Consistent marginals for the spin-3/2 Heisenberg chain with a field along z

Each site n ∈ ℤ has a spin Sₙ of length 3/2 (ħ = 1), and

H = Σₙ [Sₙ·Sₙ₊₁ − 1.5 Sᶻₙ].

Bound the ground-state energy per site, e, by requiring a cluster's density matrix to look translation invariant.

Gaps and percentages come from the printed, rounded numbers, unless stated otherwise.

On S₁S₂S₃, sharing each term equally among its copies gives

K = (1/2) (S₁·S₂ + S₂·S₃) − (1/2) (Sᶻ₁ + Sᶻ₂ + Sᶻ₃),

whose translates add up to H. The lowest sectors of K begin at −3.25 for total Sᶻ = ½ (12 states), −3.75 for 3/2 (10) and −3 for 5/2 (6). So e ≥ −3.75 (bounds are verified and rounded outwards). Averaged over translations, the true state has the same reduced density matrix (marginal) on S₁S₂ and S₂S₃, and minimizing ⟨K⟩ under that condition raises the bound to −3.166. To see what matters, each row below requires one more operator to have the same mean on all its copies in the cluster. Each was picked for its gain and simplicity, from up to 13 tried at that step. Any last rows that gained almost nothing are left out.

operator | copies' means in the previous optimal density matrix | e ≥ | part of the full gain so far | lost if only this row is dropped (from unrounded values)
Sᶻₙ | 1.20, −0.90, 1.20 | −3.221 | 91% | 4%
(Sᶻₙ)² | 0.81, 1.07, 0.81 | −3.199 | 94% | 0.1%
(Sᶻₙ)³ | 0.486, 0.564, 0.486 | −3.197 | 95% | 2%
Sᶻₙ(Sᶻₙ₊₁)² | 0.09, −0.001 | −3.192 | 96% | 0.6%
(Sᶻₙ)²Sᶻₙ₊₁ | 0.022, 0.092 | −3.188 | 96% | 0.6%

The multipliers of these conditions add terms that cancel between translates. Rounded, they give the certificate

K′ = 0.5 S₁·S₂ + 0.5 S₂·S₃ − 0.22 Sᶻ₁ − 1.06 Sᶻ₂ − 0.22 Sᶻ₃ + 0.02 (Sᶻ₁)² − 0.04 (Sᶻ₂)² + 0.02 (Sᶻ₃)² − 0.14 (Sᶻ₁)³ + 0.28 (Sᶻ₂)³ − 0.14 (Sᶻ₃)³ + 0.1 Sᶻ₁(Sᶻ₂)² − 0.1 Sᶻ₂(Sᶻ₃)² − 0.1 (Sᶻ₁)²Sᶻ₂ + 0.1 (Sᶻ₂)²Sᶻ₃.

The lowest sectors of K′ begin at −3.160 for total Sᶻ = −½, −3.179 for ½ and −3.204 for 3/2. So e ≥ −3.204. The last row's −3.188 uses the multipliers before rounding, and the full −3.166 uses all the conditions, in separate certificates.

Matrix-product states of bond dimension χ give e ≤ −2.940 (χ = 2), −2.994 (χ = 4), −3.006 (χ = 8) and −3.008 (χ = 16 to 32). The best product state found has −2.531, so the correlation energy is about 0.477. The table's three lower bounds impose no condition, equal means for the terms of H, and equal marginals. The gap from the third to −3.008 is given relative to the correlation energy.

cluster | states | no condition | terms of H | marginals | gap | time
S₁S₂ | 16 | −3.75 | −3.75 | −3.75 | 156% | 0.4 s
S₁S₂S₃ | 64 | −3.75 | −3.221 | −3.166 | 33% | 0.1 s
S₁…S₄ | 256 | −3.277 | −3.156 | −3.12501 | 25% | 0.3 s

Hence −3.12501 ≤ e ≤ −3.008. The lower bound comes from the marginals on S₁…S₄, by a separate certificate that is not printed. On S₁…S₄, operators outside H close 21% of the gap left at −3.156.

uncertified mean | optimum on 3 spins | on 4 | trial state
Sₙ·Sₙ₊₁ | −2.726 | −2.750 | −2.594
Sᶻₙ | 0.293 | 0.250 | 0.277
(Sᶻₙ)² | 0.936 | 0.950 | 0.974
(Sᶻₙ)³ | 0.559 | 0.513 | 0.539
Sᶻₙ(Sᶻₙ₊₁)² | 0.090 | 0.013 | 0.079
(Sᶻₙ)²Sᶻₙ₊₁ | 0.090 | 0.013 | 0.079

The optimum has entropy 1.38 bits on S₁S₂S₃ but 2.07 on S₁S₂, a drop that no translation-invariant state can have. On S₁…S₄ the drop is 1.9 bits.

With coefficient g on O = Sᶻₙ, equal marginals within S₁…S₄ and freshly optimized trial states with χ ≤ 16 give:

g | e ≥ | e ≤ | product state | gap | ⟨O⟩ at the optimum | in the trial state
−0.375 | −3.001 | −2.834 | −2.268 | 30% | 0.000 | 0.043
−0.75 | −3.001 | −2.862 | −2.320 | 26% | 0.000 | 0.113
−1.5 | −3.12501 | −3.008 | −2.531 | 25% | 0.250 | 0.277
−2.25 | −3.376 | −3.280 | −2.883 | 24% | 0.489 | 0.452
−3 | −3.769 | −3.687 | −3.375 | 26% | 0.619 | 0.635